Two-sided bounds for a Dirac particle in the Gaussian well

In the continuum in three dimensions (ħ = c = 1, unit mass), the radial Dirac equations are G′ + κG/r = (1 + E − V)F and F′ − κF/r = (1 − E + V)G, with V = −2.5e^(−0.1r²). Bound the lowest level above −1 for κ = −1 (1s1/2), κ = −2 (2p3/2) and κ = 1 (2p1/2). Errors are relative to the binding energy 1 − E.

Bounds are rounded outwards (lower ones down, upper ones up). Errors come from the printed numbers.

Eliminating F shows that Q = ∫[(G′ + κG/r)²/(1 + E − V) + (1 − E + V)G²] dr vanishes on an eigenfunction. Its denominator is positive for E > −1, as V ≤ 0. Completing the square with any guess y(r) for −F/G gives Q ≥ ∫(1 + y²)(L − E)G² dr, where L = V + (1 − y² + y′ − 2κy/r)/(1 + y²). So E ≥ inf L. Since Q falls as E rises, any G with Q < 0 at a trial energy under 1 puts a level below it (Talman's minimax). Averages are taken in G². From a simple start, and with coefficients from convex optimization, each step adds the term that does best and can be rounded and proved in interval arithmetic, with near ties going to the shorter formula. A few of the others, picked by rank, are compared with it, using unrounded and uncertified optima. The tables give L at a few radii, the lower bound's error, and the time to round and prove it. Errors are measured from the middle of a validated node count's interval.

Take κ = −1 (1s1/2).
1. With y = 0.4, L = V + (0.84 + 0.8/r)/1.16 ≥ −0.87, tightest at r ≈ 1.2.
2. Adding r/√(25 + r²) removes 87% of the error. That gain would be 94% as large with e^(−0.2r) and 35% with r/(0.04 + r²). The constant drops out. With y = 1.6r/√(25 + r²), y′ + 2y/r = 1.6(75 + 2r²)/(25 + r²)^(3/2) and L ≥ −0.609, tightest at r ≈ 1.4.
3. Adding r/√(4 + r²) removes 60% of the error. That gain would be 94% as large with r/(4 + r²) and 2.6% with r/(0.05 + r). With y = 2.23r/√(25 + r²) − 0.28r/√(4 + r²), y′ + 2y/r = 2.23(75 + 2r²)/(25 + r²)^(3/2) − 0.56(6 + r²)/(4 + r²)^(3/2) and L ≥ −0.585, tightest at r ≈ 1.5 and ∞.
4. Adding r e^(−0.2r) removes 43% of the error. That gain would be 9.5% as large with a constant and 9.0% with r/(0.5 + r). With y = 2.3r/√(25 + r²) − 0.9r/√(4 + r²) + 0.3245r e^(−0.2r), y′ + 2y/r = 2.3(75 + 2r²)/(25 + r²)^(3/2) − 1.8(6 + r²)/(4 + r²)^(3/2) + 0.0649(15 − r)e^(−0.2r) and L ≥ −0.5781, tightest at r ≈ 0.72 and 1.9.
A node count gives −0.568886 < E < −0.568885.
step | L(0.3) | L(0.75) | L(1.3) | L(2.1) | L(3) | error | time
1 | 0.55 | −0.72 | −0.86 | −0.56 | −0.06 | 19% | 10 ms
2 | −0.547 | −0.578 | −0.608 | −0.556 | −0.377 | 2.6% | 50 ms
3 | −0.580 | −0.577 | −0.583 | −0.567 | −0.455 | 1.0% | 0.1 s
4 | −0.5554 | −0.5780 | −0.5723 | −0.5762 | −0.5048 | 0.59% | 0.2 s
G = r e^(−1.1r) has ⟨V⟩ ≈ −2.02085 and ⟨1.1²/(0.486 − V)⟩ ≈ 0.50595, whose sum is below −1.514, so E ≤ −0.514 (3.5%). G = r e^(−1.96√(r² + 4)) has ⟨V⟩ ≈ −2.0677181 and ⟨(1.96r/√(4 + r²))²/(0.43147 − V)⟩ ≈ 0.4991775, whose sum is below −1.56853, so E ≤ −0.56853 (0.023%). The Schrödinger equation gives about −0.5361, rest mass included, which these bounds exclude even without the node count.

Take κ = −2 (2p3/2).
1. With y = 0.5, L = V + (0.75 + 2/r)/1.25 ≥ −0.34, tightest at r ≈ 1.6.
2. Adding r/(25 + r²) removes 75% of the error. That gain would be 96% as large with r e^(−r). The constant drops out. With y = 8r/(25 + r²), y′ + 4y/r = 8(125 + 3r²)/(25 + r²)² and L ≥ −0.149, tightest at r ≈ 1.8.
3. Adding r/√(4 + r²) removes 52% of the error. That gain would be 98% as large with r/(4 + r²). With y = 14r/(25 + r²) − 0.565r/√(4 + r²), y′ + 4y/r = 14(125 + 3r²)/(25 + r²)² − 2.26(5 + r²)/(4 + r²)^(3/2) and L ≥ −0.115, tightest at r ≈ 0 and 2.0.
A node count gives −0.084079 < E < −0.084078.
step | L(0.6) | L(1.2) | L(1.8) | L(2.6) | L(4) | error | time
1 | 0.86 | −0.23 | −0.32 | −0.06 | 0.50 | 24% | 10 ms
2 | 0.033 | −0.090 | −0.148 | −0.066 | 0.250 | 6.0% | 50 ms
3 | −0.092 | −0.088 | −0.112 | −0.078 | 0.167 | 2.9% | 0.1 s
G = r² e^(−1.4r) has ⟨V⟩ ≈ −1.79223 and ⟨1.4²/(0.951 − V)⟩ ≈ 0.74244, whose sum is below −1.049, so E ≤ −0.049 (3.2%). G = r² e^(−2.13√(r² + 4)) has ⟨V⟩ ≈ −1.8238118 and ⟨(2.13r/√(4 + r²))²/(0.91637 − V)⟩ ≈ 0.7401705, whose sum is below −1.08363, so E ≤ −0.08363 (0.041%).

Take κ = 1 (2p1/2).
1. With y = −0.96/r + 0.4, y′ − 2y/r = 2.88/r² − 0.8/r and L ≥ −0.42, tightest at r ≈ 1.7.
2. Adding r/√(25 + r²) removes 92% of the error. That gain would be 94% as large with r/(25 + r²). With y = −0.88/r − 0.077 + 1.326r/√(25 + r²), y′ − 2y/r = 2.64/r² + 0.154/r − 1.326(25 + 2r²)/(25 + r²)^(3/2) and L ≥ −0.222, tightest at r ≈ 0.73, 1.9 and 89.
3. Adding 1/(5 + r) removes 45% of the error. That gain would be 42% as large with r e^(−r). With y = −0.913/r − 3 + 3.36r/√(25 + r²) + 15.383/(5 + r), y′ − 2y/r = 2.739/r² + 6/r − 3.36(25 + 2r²)/(25 + r²)^(3/2) − 15.383(10 + 3r)/(r(5 + r)²) and L ≥ −0.2146, tightest at r ≈ 0, 0.99 and 2.2.
A node count gives −0.20544 < E < −0.20543.
step | L(0.4) | L(0.94) | L(1.6) | L(2.4) | L(4) | error | time
1 | 0.14 | −0.11 | −0.41 | −0.24 | 0.43 | 18% | 80 ms
2 | −0.202 | −0.218 | −0.219 | −0.204 | −0.011 | 1.4% | 0.2 s
3 | −0.1790 | −0.2141 | −0.2085 | −0.2132 | −0.085 | 0.76% | 0.3 s
G = r² e^(−1.3r) has ⟨V⟩ ≈ −1.71160 and ⟨(3/r − 1.3)²/(0.833 − V)⟩ ≈ 0.54342, whose sum is below −1.167, so E ≤ −0.167 (3.2%). G = r² e^(−2.34√(r² + 6.25)) has ⟨V⟩ ≈ −1.803711 and ⟨(3/r − 2.34r/√(6.25 + r²))²/(0.7958 − V)⟩ ≈ 0.599455, whose sum is below −1.2042, so E ≤ −0.2042 (0.10%).

Without the node counts, the best bounds above put E(−2) − E(−1) between 0.453 and 0.495, and E(1) − E(−2) between −0.131 and −0.089, which fixes the sign of this spin–orbit splitting.